Where the heavier nuclei go in He₂H₂⁵⁺ as a piece of the face-centred cubic lattice

Sites 1–4 are fixed at (0,0,1), (1,0,0), (2,0,1) and (3,1,1), in units of 1.1/√2. Arrangement I has He on 1 and 2; II has He on 1 and 3; III has He on 1 and 4; IV has He on 2 and 3; V has He on 2 and 4; VI has He on 3 and 4. The other sites hold protons. An electron in ℝ³ has H = −½Δ − Σ Zᵢ/rᵢ in atomic units, Zᵢ being the 4 charges and rᵢ its distances to them. How do I, II, III, IV, V and VI rank by the ground energy E, and by E + U with the nuclear repulsion U?

Bounds are rounded outwards (lower ones down, upper ones up). Differences and the percentage come from the printed bounds.

First, each one's point group, its repulsion, and the upper bound from an atomic orbital exp(−Zᵢrᵢ) on the best site:
I (C₁): U = 7/1.1 + 2/√2.42 + 2/√3.63 + 2/√6.05 is in [9.51212, 9.51213]. Site 2 feels the potential 3/1.1 + 1/1.91 ≈ 3.25, and gives E ≤ −5.14.
II (C₁): U = 6/1.1 + 4/√2.42 + 1/√3.63 + 2/√6.05 is in [9.36382, 9.36383]. Site 3 feels the potential 2/1.1 + 2/1.56 ≈ 3.10, and gives E ≤ −5.02.
III (C₁): U = 5/1.1 + 2/√2.42 + 2/√3.63 + 4/√6.05 is in [8.50706, 8.50707]. Site 1 feels the potential 1/1.1 + 1/1.56 + 2/2.46 ≈ 2.36, and gives E ≤ −4.32.
IV (C₁): U = 8/1.1 + 2/√2.42 + 2/√3.63 + 1/√6.05 is in [10.01466, 10.01467]. Site 3 feels the potential 3/1.1 + 1/1.56 ≈ 3.37, and gives E ≤ −5.25.
V (C₁): U = 6/1.1 + 1/√2.42 + 4/√3.63 + 2/√6.05 is in [9.00994, 9.00995]. Site 2 feels the potential 2/1.1 + 2/1.91 ≈ 2.87, and gives E ≤ −4.79.
VI (C₁): U = 7/1.1 + 2/√2.42 + 2/√3.63 + 2/√6.05 is in [9.51212, 9.51213]. Site 3 is as in IV.

By Lieb's monotonicity theorem, E can't fall if none of the 6 distances shrinks. No matching of equal nuclei does that for any two of I, II, III, IV, V and VI.

Write E = −k²/2. Relative to −½Δ + k²/2, each k/rᵢ has the eigenvalue 1/n on the nth shell of Sturmians (hydrogen orbitals with exponent k) about its site. Raising these to 1/(N+1) past shell N can only strengthen the attraction, and dropping them only weaken it, so finite matrices enclose E (Birman–Schwinger). The table has these enclosures, and how many of the 15 pairs they order.
N | I | II | III | IV | V | VI | by E | by E+U | time
2 | [−6.30, −4.32] | [−6.03, −4.04] | [−5.78, −3.53] | [−6.35, −4.45] | [−5.93, −3.82] | [−6.27, −4.23] | 0 | 0 | 70 ms
4 | [−5.68, −5.29] | [−5.42, −5.12] | [−4.89, −4.50] | [−5.83, −5.56] | [−5.21, −4.88] | [−5.65, −5.31] | 8 | 2 | 0.1 s
6 | [−5.60, −5.49] | [−5.347, −5.260] | [−4.79, −4.67] | [−5.770, −5.687] | [−5.13, −5.02] | [−5.576, −5.479] | 14 | 10 | 0.5 s
9 | [−5.574, −5.538] | [−5.326, −5.294] | [−4.758, −4.718] | [−5.750, −5.720] | [−5.105, −5.070] | [−5.553, −5.519] | 14 | 13 | 5.7 s

N = 9 leaves open I/VI in E, and I/V, I/VI in E + U. The ground state is invariant under its point group, and the same shells give a floor ρ under the second invariant level. So an invariant Gaussian trial function with variance σ² has Temple's E ≥ ⟨H⟩ − σ²/(ρ − ⟨H⟩).
I: 452 functions (5.4 s) give E ≤ ⟨H⟩ ≤ −5.560461 and σ² ≤ 0.000337; with ρ = −4.02, E(I) ≥ −5.560461 − 0.000337/1.540461 ≥ −5.56068.
V: 452 functions (5.0 s) give E ≤ ⟨H⟩ ≤ −5.091970 and σ² ≤ 0.000150; with ρ = −4.31, E(V) ≥ −5.091970 − 0.000150/0.78197 ≥ −5.09217.
VI: 452 functions (5.1 s) give E ≤ ⟨H⟩ ≤ −5.539842 and σ² ≤ 0.000239; with ρ = −4.11, E(VI) ≥ −5.539842 − 0.000239/1.429842 ≥ −5.54001.

With the best bounds above, the differences in E are I − IV in [0.159, 0.190], VI − I in [0.02045, 0.02084], II − VI in [0.213, 0.247], V − II in [0.201, 0.235] and III − V in [0.333, 0.375]. So IV < I < VI < II < V < III. The widest enclosure is 4.2% of the least difference between IV and III, 0.962. The single orbitals wrongly put VI below I. The differences in E + U are V − III in [0.128, 0.169], I − V in [0.03346, 0.03390], VI − I in [0.02044, 0.02085], II − VI in [0.065, 0.098] and IV − II in [0.194, 0.257]. So III < V < I < VI < II < IV. I beats II and VI beats II in spite of more repulsion.